The first gap of a non-separable three-dimensional optical lattice, without searching the zone

An atom in the infinite continuum has H = −(∂x² + ∂y² + ∂z²) + V, of period 2π in each coordinate, with

V = −C₁ − 0.6 C₂ − 0.6 C₃ + 0.5 C₄ + 0.3 C₅ − C₆
C₁ = cos x
C₂ = cos y
C₃ = cos z
C₄ = cos x cos z
C₅ = cos y cos z
C₆ = cos x cos y cos z

All quantities are dimensionless, and Eₙ(k) is the nth Bloch level. Bound Δ = min E₂(k) − max E₁(k).

Bounds are rounded outwards (lower ones down, upper ones up). Percentages and bounds on Δ come from the printed numbers.

First compare with separable potentials. For factors in [−1, 1], a product falls short of 1 by at most the sum of their shortfalls, and is at most the mean of their squares. Both bounds are exact at the origin:

−1 + cos x + cos z ≤ C₄ ≤ 1/2 + (1/4) cos 2x + (1/4) cos 2z
−1 + cos y + cos z ≤ C₅ ≤ 1/2 + (1/4) cos 2y + (1/4) cos 2z
−2 + cos x + cos y + cos z ≤ C₆ ≤ 1/2 + (1/6) cos 2x + (1/6) cos 2y + (1/6) cos 2z
V ≥ V₋ = −1.3 − 0.5 cos x − (1/6) cos 2x − 0.3 cos y − (1/6) cos 2y + 0.2 cos z − (1/6) cos 2z
V ≤ V₊ = 2.4 − 2 cos x + 0.125 cos 2x − 1.6 cos y + 0.075 cos 2y − 1.6 cos z + 0.2 cos 2z

Their bands are sums of one-dimensional bands, whose edges are periodic or antiperiodic levels. Leaving out the constants:

axis | V₋: band 1 starts above | V₋: band 2 starts above | V₊: band 1 ends below
x | −0.130 | 0.482 | −1.025
y | −0.053 | 0.396 | −0.747
z | −0.026 | 0.348 | −0.716

So E₁ ≤ 2.4 − 1.025 − 0.747 − 0.716 = −0.088 and, exciting along z, E₂ ≥ −1.3 − 0.13 − 0.053 + 0.348 = −1.135. These bounds overlap, so they don't decide whether there is a gap.

Next put walls at x, y, z = ±π. Every Bloch state is allowed by free (Neumann) walls, and every state within hard (Dirichlet) walls obeys any Bloch condition. So at all k, E₂ is at least the second free level N₂, and E₁ at most the first hard level D₁. The box's states separate by parity. Term by term V ≥ −(1×1 + 0.6×1 + 0.6×1 + 0.5×1 + 0.3×1 + 1×1) = −4, and subdividing the cell proves V ≥ v = −2.41.

The factor cosⁿ(x/2) vanishes on the walls, and has ⟨−∂x²⟩ = n²/(8n − 4) and ⟨cos hx⟩ = n!²/[(n − h)!(n + h)!]. The product with n = 2, 2 and 2 has kinetic energy 1/3 + 1/3 + 1/3, and ⟨C₁⟩ = 2/3, ⟨C₂⟩ = 2/3, ⟨C₃⟩ = 2/3, ⟨C₄⟩ = 4/9, ⟨C₅⟩ = 4/9 and ⟨C₆⟩ = 8/27. So D₁ ≤ −0.407.

N₂ is the least of the second all-even free level and the other parities' lowest ones.

In large bases of sines and cosines, Ritz's method and a Schur complement, with V ≥ −2.41 on the omitted functions, give:

walls | first function | its energy | lowest level | second level
free | 1 | 0 | [−0.644, −0.643] | [0.459, 0.460]
free | sin(z/2) | 0.55 | [−0.10903, −0.10902] | –
free | sin(y/2) | 0.55 | [0.052, 0.053] | –
free | sin(x/2) | 0.75 | [0.288, 0.289] | –
free | sin(y/2) sin(z/2) | 1.175 | [0.427, 0.428] | –
free | sin(x/2) sin(z/2) | 1.425 | [0.866, 0.867] | –
free | sin(x/2) sin(y/2) | 1.3 | [0.707, 0.708] | –
free | sin(x/2) sin(y/2) sin(z/2) | 2.175 | [1.611, 1.612] | –
hard | cos(x/2) cos(y/2) cos(z/2) | −0.275 | [−0.46815, −0.46814] | –

So N₂ ≥ −0.10903, from the sin(z/2) level, D₁ ≤ −0.46814, and Δ ≥ 0.35911. Conversely, E₂ ≤ −0.10902 at k = (0, 0, 1/2) and E₁ ≥ −0.46815 at (1/2, 1/2, 1/2), so Δ ≤ 0.35913. Reflected in the walls, a box's states are Bloch states, and here the walls lose nothing within the precision. Smaller bases, with at least one function for each level, fall short of that upper bound on Δ as follows.

kinetic energy up to | free functions | N₂ ≥ | D₁ ≤ | Δ ≥ | relative shortfall | time
1 | 11 | −1.67 | −0.27 | −1.40 | 490% | 0.1 s
2.5 | 35 | −0.19 | −0.27 | 0.08 | 78% | 0.2 s
5 | 78 | −0.1099 | −0.4630 | 0.3531 | 1.7% | 84 ms
10 | 184 | −0.10906 | −0.46797 | 0.35891 | 0.061% | 0.1 s
20 | 471 | −0.10903 | −0.46814 | 0.35911 | 0.0056% | 0.2 s

Moving one pair of walls to 0 and 2π gives N₂ ≥ −0.611 and D₁ ≤ 0.524 for x; N₂ ≥ −0.584 and D₁ ≤ 0.294 for y; N₂ ≥ −0.548 and D₁ ≤ 0.021 for z. Each of these fails to separate the bands.